Closed-form bounds for a C₂₂H₁₆ hydrocarbon with four hexagons in the Hubbard model

The molecule is C₂₂H₁₆, with the SMILES C=Cc1ccc2c(-c3ccccc3)c3ccccc3cc2c1. Its 22 carbons, numbered in that order, have one π orbital each, and the 25 bonds are 1–2–…–13, 14–15–…–22, 3–22, 6–21, 7–14, 8–13 and 14–19. The Hamiltonian is H = −t Σ hᵢⱼ + U Σ nᵢ↑nᵢ↓, where hᵢⱼ = Σσ (c†ᵢσ cⱼσ + h.c.) hops along a bond. Here t = 1 and U = 2, so energies are in units of t.

We bracket E₀, the lowest energy of this finite lattice model with 22 π electrons, from the bond graph and its spectrum. Working figures are rounded, while bounds come from interval arithmetic.

Bounds are rounded outwards (lower ones down, upper ones up), and working figures to the nearest. Gaps and percentages come from the printed bounds, and a percentage after “at least” is rounded down.

The graph is bipartite, with the 11 atoms 1, 3, 5, 7, 9, 11, 13, 15, 17, 19 and 21 on one sublattice and 11 on the other, so by Lieb's theorem the ground state has spin 0. Its adjacency matrix A has no zero eigenvalues, and the eigenvalues are ±x, where y = x² solves y¹¹ − 25y¹⁰ + 265y⁹ − … − 64 = 0. So x = 2.5131, 2.1097, 2.0482, 1.6505, 1.4742, 1.2288, 1 (three times), 0.7157 and 0.3443. Dropping the repulsion gives E₀ ≥ −2Σx ≥ −30.170.

Langer and Mattis's bound splits H − 11 by spin, into two copies of Tσ + 0.5Σsᵢ(nᵢσ − ½), where Tσ is one spin's hopping and sᵢ = 2nᵢ,−σ − 1 = ±1 is conserved. With s the diagonal matrix of those signs, each is at least −½tr√(A² + 0.25 − 0.5(As + sA)). Changing sign on one sublattice reverses only the last term, so by concavity it can be dropped:
E₀ ≥ 11 − tr√(A² + 0.25) ≈ 11 − 2(2.5624 + 2.1681 + 2.1083 + 1.7246 + 1.5567 + 1.3266 + 3×1.1180 + 0.8731 + 0.6071) = −21.5618, and the certified bound is E₀ ≥ −21.562.

Counting closed walks avoids the eigenvalues. From tr A² = 50, Jensen's inequality gives E₀ ≥ 11 − 22√(25/11 + 0.25) ≥ −23.943. The graph has 25 bonds, 35 two-bond paths, 50 three-bond paths, seven three-armed stars and four 6-cycles, so tr A⁴ = 2×25 + 4×35 = 190 and tr A⁶ = 2×25 + 12×35 + 6×50 + 12×7 + 12×4 = 902. The Gauss rule with these moments of y = x² has nodes at the roots of 70y² − 431y + 375, 1.0487 and 5.1085, with weights 15.3669 and 6.6331. It can only overestimate √(y + 0.25), whose fourth derivative is negative, so E₀ ≥ −21.867, which recovers 87% of the 2.381 that Jensen lost.

From above, the free determinant has double occupancy 1/4 on each atom, so E₀ ≤ 11 − 2Σx ≤ −19.169. A self-consistent unrestricted determinant reaches −19.177, with |n↑ − n↓| = 0.34 (1), 0.25 (20), 0.24 (2, 22), 0.18 (7), 0.17 (5), 0.16 (4), 0.15 (18), 0.14 (3, 15), 0.12 (16, 17), 0.11 (6, 21), 0.10 (19), 0.09 (14), 0.08 (9, 11, 13) and 0.06 (8, 10, 12) on the atoms in brackets.

The free determinant Φ can also be mixed with Σ(nᵢ↑ − ½)(nᵢ↓ − ½)Φ. Φ's bond orders pᵢⱼ = (sign A)ᵢⱼ are 0.907 (1–2), 0.411 (2–3), 0.537 (3–4), 0.672 (3–22), 0.744 (4–5), 0.543 (5–6), 0.559 (6–7), 0.487 (6–21), 0.406 (7–8), 0.550 (7–14), 0.606 (8–9), 0.680 (9–10), 0.657 (10–11), 0.554 (14–15), 0.493 (14–19), 0.728 (15–16), 0.591 (16–17), 0.734 (17–18), 0.537 (18–19), 0.599 (19–20), 0.595 (20–21) and 0.549 (21–22) up to symmetry. Before rounding, they have Σp⁴ = 4.114 over all pairs and Σp³ = 6.038 over bonds. By Wick's theorem the new state has norm² v = (22 + 2×4.114)/16 = 1.889, and lies (30.169 + 2×6.038)/(4v) = 5.591 above Φ. This two-state mixture has about −19.169 + 2.7955 − √(2.7955² + 4v), and gives E₀ ≤ −20.294.

With the two-state mixture, −21.562 ≤ E₀ ≤ −20.294, a gap of 6.2% of that state's binding energy from separate atoms. A matrix-product state of bond dimension 200 reaches −20.646, so at least 27% of that gap is on the upper side. Redoing the closed-form constructions at other U gives:

U | E₀ ≥ | ≤ free determinant | ≤ two-state mixture | gap to the best of these
0.25 | −28.836 | −28.794 | −28.815 | 0.073%
0.5 | −27.586 | −27.419 | −27.502 | 0.31%
1 | −25.316 | −24.669 | −24.988 | 1.3%
3 | −18.623 | −13.669 | −15.855 | 17%
4 | −16.289 | −8.169 | −11.541 | 41%